A renormalized lower bound for a spin-½ chain with XXZ and XX terms

Each site n ∈ ℤ has a spin ½, with Pauli matrices Xₙ, Yₙ, Zₙ, and

H = Σₙ [XₙXₙ₊₁Zₙ₊₂ + 0.25 XₙXₙ₊₁].

Bound the ground-state energy per site, e, by consistent marginals that a matrix-product tensor compresses.

Bounds are rounded outwards (lower ones down, upper ones up). Gaps come from the printed numbers.

Turning every second spin by π about z makes the summand −XₙXₙ₊₁Zₙ₊₂ − 0.25 XₙXₙ₊₁, and all below is in that frame. Take the matrix-product state with A(↑) = [[9, −2], [2, 2]] and A(↓) = [[5, 3], [−3, 4]]. On the entries 11, 12, 22 of a symmetric M, its transfer map M → ΣAMAᵀ is [[106, −6, 13], [3, 25, 8], [13, −16, 20]], with leading eigenvalue 107.51. Contracting with the left and right fixed points [[0.878, −0.044], [−0.044, 0.122]] and [[0.878, 0.044], [0.044, 0.122]] (shown rounded) gives ⟨XₙXₙ₊₁Zₙ₊₂⟩ = 0.43905 and ⟨XₙXₙ₊₁⟩ = 0.66361, so e ≤ −0.6049. Bond dimension χ = 48 gives e ≤ −0.6243. The best product state found has −0.5625, which puts the correlation energy at about 0.0618. Gaps to −0.6243, in brackets below, are fractions of that.

Minimizing the energy over density matrices of a window whose left and right marginals agree gives e ≥ −1.018 on 3 sites (637%), −0.75001 on 4 (203%), −0.646 on 5 (35%), −0.642 on 6 (29%), −0.6323 on 7 (13%) and −0.6256 on 8 (2.1%), the last in 13 s.

Beyond six sites, keep only ω = (1⊗W⊗1)ρ(1⊗W⊗1)ᵀ, of side 4χ², where W sends the inner spins to the product of their matrices: ↑↑ → [[77, −22], [22, 0]], ↑↓ → [[51, 19], [4, 14]], ↓↑ → [[51, −4], [−19, 14]], ↓↓ → [[16, 27], [−27, 7]], and so on. If R and L multiply in one more spin's matrix on the right and on the left, the next length's ω′ ⪰ 0 has tr_right ω′ = (1⊗R)ω(1⊗R)ᵀ and tr_left ω′ = (L⊗1)ω(L⊗1)ᵀ. The state is also averaged over the rotation by π about z, which the six-site ρ must respect. The true state meets all these conditions whatever the tensor, so each entry below is a lower bound on e. A column ends when it stalls, closes the gap or grows costly.

sites | side of ρ | the tensor above | a χ = 3 tensor with energy −0.6235 | a χ = 4 tensor with energy −0.6239
8 | 256 | −0.637 (21%), 0.1 s | −0.6302 (9.5%), 0.3 s | −0.6272 (4.7%), 2 s
12 | 4096 | −0.637 (21%), 0.2 s | −0.6298 (8.9%), 1 s | −0.6268 (4.0%), 11 s
16 | 65536 | not run | −0.6298 (8.9%), 2 s | −0.6268 (4.0%), 22 s

With χ = 2, 3 or 4, compression by these tensors does no better than eight full sites. A random χ = 2 tensor gives −0.642 (29%) on 12 sites. Altogether −0.6256 ≤ e ≤ −0.6243. The lower bound comes from the uncompressed window of eight sites, and the upper from the state with χ = 48, by separate certificates that are not printed.

uncertified mean, in the turned frame | optimum on 16 sites, χ = 4 | a trial state of large χ
XₙXₙ₊₁Zₙ₊₂ | 0.4800 | 0.4690
XₙXₙ₊₁ | 0.5868 | 0.6214